The Lipkin–Meshkov–Glick model with 20 fermions: bounds from sums of squares

20 fermions occupy two 20-fold levels a distance 15 apart, in the multiplet of largest quasi-spin. They have the pair-scattering term −(S₊² + S₋²)/2. On the 21 states of S = 10, with [S_x, S_y] = iS_z,
H = −S_x² + S_y² + 15 S_z.
Bound the lowest eigenvalue E.

Bounds are rounded outwards (lower ones down, upper ones up). Gaps and percentages come from the printed numbers, unless stated otherwise.

A coherent state along the unit vector n has ⟨S_x²⟩ = 95 n_x² + 5, so ⟨H⟩ = −95 n_x² + 95 n_y² + 150 n_z. At n = (0.61, 0, −√0.6279), E ≤ −154.20. At the unrounded minimum the curvatures of ⟨H⟩/S are 7.158 and 38.00, so harmonic fluctuations would lower its −154.211 by (√38.00 − √7.158)²/4, to −157.254 (uncertified). With m the projection on the unrounded best n, the states m = 9 and 8 lie 22.6 and 44.0 above m = 10, and |⟨10|H|8⟩| ≈ 11.2. Mixing m ≥ 8 gives E ≤ −156.909, m ≥ 6 gives E ≤ −157.584, m ≥ 2 gives E ≤ −158.333 and m ≥ −6 gives E ≤ −159.608.

Berezin–Lieb. H is an integral over coherent-state projectors, which resolve the identity, of a function found by S_x → 11 n_x and S_x² → 11·11.5 n_x² − 5.5. So E is at least that function's minimum on the sphere. The function is −126.5 n_x² + 126.5 n_y² + 165 n_z. Adding 126.5 (n² − 1) and completing squares, E ≥ −126.5 − 82.5²/126.5 ≥ −180.31.

Real squares. Adding 1 times the Casimir S_x² + S_y² + S_z² = 110 gives H + 110 = 2 S_y² + S_z² + 15 S_z. Completing each square, E ≥ −110 − 7.5² ≥ −166.25. Equality would need the sharp values S_y = 0 and S_z = −7.5, against ΔS_x ΔS_y ≥ |⟨S_z⟩|/2 = 3.75.

Complex squares are positive too, and bring in the commutators:
A = 0.01 S_x − 0.14 iS_y, A†A = 0.0001 S_x² + 0.0196 S_y² + 0.0014 S_z,
B = 1.01 S_z + 7.43, B†B = 1.0201 S_z² + 15.0086 S_z + 55.2049.
With 1.01 times the Casimir,
H + 111.1 = 0.01 S_x² + 2.01 S_y² + 1.01 S_z² + 15 S_z = A†A/0.01 + B†B/1.01 + r S_y² − 7.43²/1.01,
where r = 2.01 − 0.14²/0.01 ≈ 0.050 > 0. So E ≥ −111.1 − 7.43²/1.01 ≥ −165.76.

Diagonalization gives E ≤ −159.64377, which is about 5.43 below the best coherent state's −154.211. Gaps are shares of that 5.43. The ground state's unrounded moments give ⟨A†A/0.01⟩ ≈ 1.0, ⟨B†B/1.01⟩ ≈ 5.0 and ⟨r S_y²⟩ ≈ 0.050. The harmonic estimate is too high by 44%. The best sums of squares of polynomials of degree d in the spin give these bounds, beside the (uncertified) moments of their dual solutions. Each row has its own certificate, which isn't printed, so d = 1 can beat the rounded squares above.
d | operators | E ≥ | gap | ⟨S_x²⟩ | ⟨S_y²⟩ | ⟨S_z²⟩ | ⟨S_z⟩ | time
1 | 4 | −165.74322 | 112% | 55.47 | 0.24 | 54.29 | −7.37 | 20 ms
2 | 9 | −159.72492 | 1.5% | 31.42 | 1.01 | 77.56 | −8.62 | 40 ms
3 | 16 | −159.64430 | 0.0098% | 30.48 | 1.00 | 78.52 | −8.68 | 0.1 s
exact | – | −159.64378 | – | 30.47 | 1.00 | 78.53 | −8.68 | –

For other spins, with the linear terms multiplied by S/10, the energy, that scale and each method's gap are below. The row S = 10 uses the figures above, and the others unrounded ones.
S | E ≤ | scale | Berezin–Lieb | real squares | d = 1 | d = 2
5/2 | −10.67 | 1.28 | 500% | 124% | 102% | 0.036%
5 | −41.04 | 2.92 | 374% | 103% | 89% | 0.23%
10 | −159.64 | 5.43 | 381% | 122% | 112% | 1.5%
20 | −628.79 | 8.03 | 529% | 202% | 195% | 9.9%
40 | −2503.82 | 12.4 | 699% | 291% | 286% | 16%